A Jastrow factor for the transverse-field Ising model on a square

Each site has a spin ½ with Pauli matrices X, Y, Z, and a string is a product of these. Enclose the lowest eigenvalue E₀ of
  H = −3Z₁Z₂ − 3Z₁Z₄ − 3Z₂Z₃ − 3Z₃Z₄ − 5X₁ − 5X₂ − 5X₃ − 5X₄

Bounds are rounded outwards (lower ones down, upper ones up). Percentages come from the rounded numbers as printed.

Call a bond broken if its ZZ term is positive, and let ψ be the product of a factor x for each broken bond. No off-diagonal element of H is positive, so the least value of Hψ/ψ is a lower bound (Barta). Flipping a spin multiplies ψ by x for each of its bonds that breaks, and by 1/x for each that heals. Divide the size of each ZZ coupling into shares for its first and second site. Then Hψ/ψ is a sum over sites of a field term, the coefficient of X times those factors, and a bond term, the shares of the broken bonds minus those of the others. Each site can be minimized separately. Take
bond | x | shares of its two sites
1–2 | 3/4 | 3/2, 3/2
1–4 | 3/4 | 3/2, 3/2
2–3 | 3/4 | 3/2, 3/2
3–4 | 3/4 | 3/2, 3/2
Each line names a site's bonds, and gives its field term plus its bond term for every pattern, in binary order with 1 for broken (00, 01, 10, 11 for two bonds):
  sites 1 (1–2, 1–4), 2 (1–2, 2–3), 3 (2–3, 3–4) and 4 (1–4, 3–4), x = (3/4, 3/4), shares (3/2, 3/2): −45/16 − 3, −5, −5, −80/9 + 3; least −53/9
So E₀ ≥ −53/9 − 53/9 − 53/9 − 53/9 = −212/9 ≥ −23.5556.

For an upper bound, start from the state with X₁ = X₂ = X₃ = X₄ = 1. With c = cos θ and s = sin θ, U = exp(iθG/2) has U†PU = cP + i·sPG if P anticommutes with G. Apply U in turn for
  G = Z₂Y₃, c₁ = 24/25, s₁ = 7/25
  G = Z₃Y₄, c₂ = 24/25, s₂ = 7/25
  G = Y₁Z₄, c₃ = 24/25, s₃ = 7/25
  G = Z₁Y₂, c₄ = 24/25, s₄ = 7/25
Only products of the fixed strings have nonzero means in the starting state, so ⟨Z₁Z₂⟩ = s₁s₂s₃c₄ + c₁s₄ = 113232/390625, ⟨Z₁Z₄⟩ = s₃ = 7/25, ⟨Z₂Z₃⟩ = s₁c₄ + c₁s₂s₃s₄ = 113232/390625, ⟨Z₃Z₄⟩ = s₂ = 7/25, ⟨X₁⟩ = c₃c₄ = 576/625, ⟨X₂⟩ = c₁c₄ − s₁s₂s₃s₄ = 357599/390625, ⟨X₃⟩ = c₁c₂ = 576/625, ⟨X₄⟩ = c₂c₃ = 576/625. This gives ⟨H⟩ = −3·(113232/390625) − 3·(7/25) − 3·(113232/390625) − 3·(7/25) − 5·(576/625) − 5·(357599/390625) − 5·(576/625) − 5·(576/625) ≤ −21.8205.

Hence −23.5556 ≤ E₀ ≤ −21.8205, a gap of 8.0% of the trial energy's depth below the spectrum's mean (at 0). Numerically (uncertified) E₀ ≈ −22.0128, so the lower bound has 89% of the slack.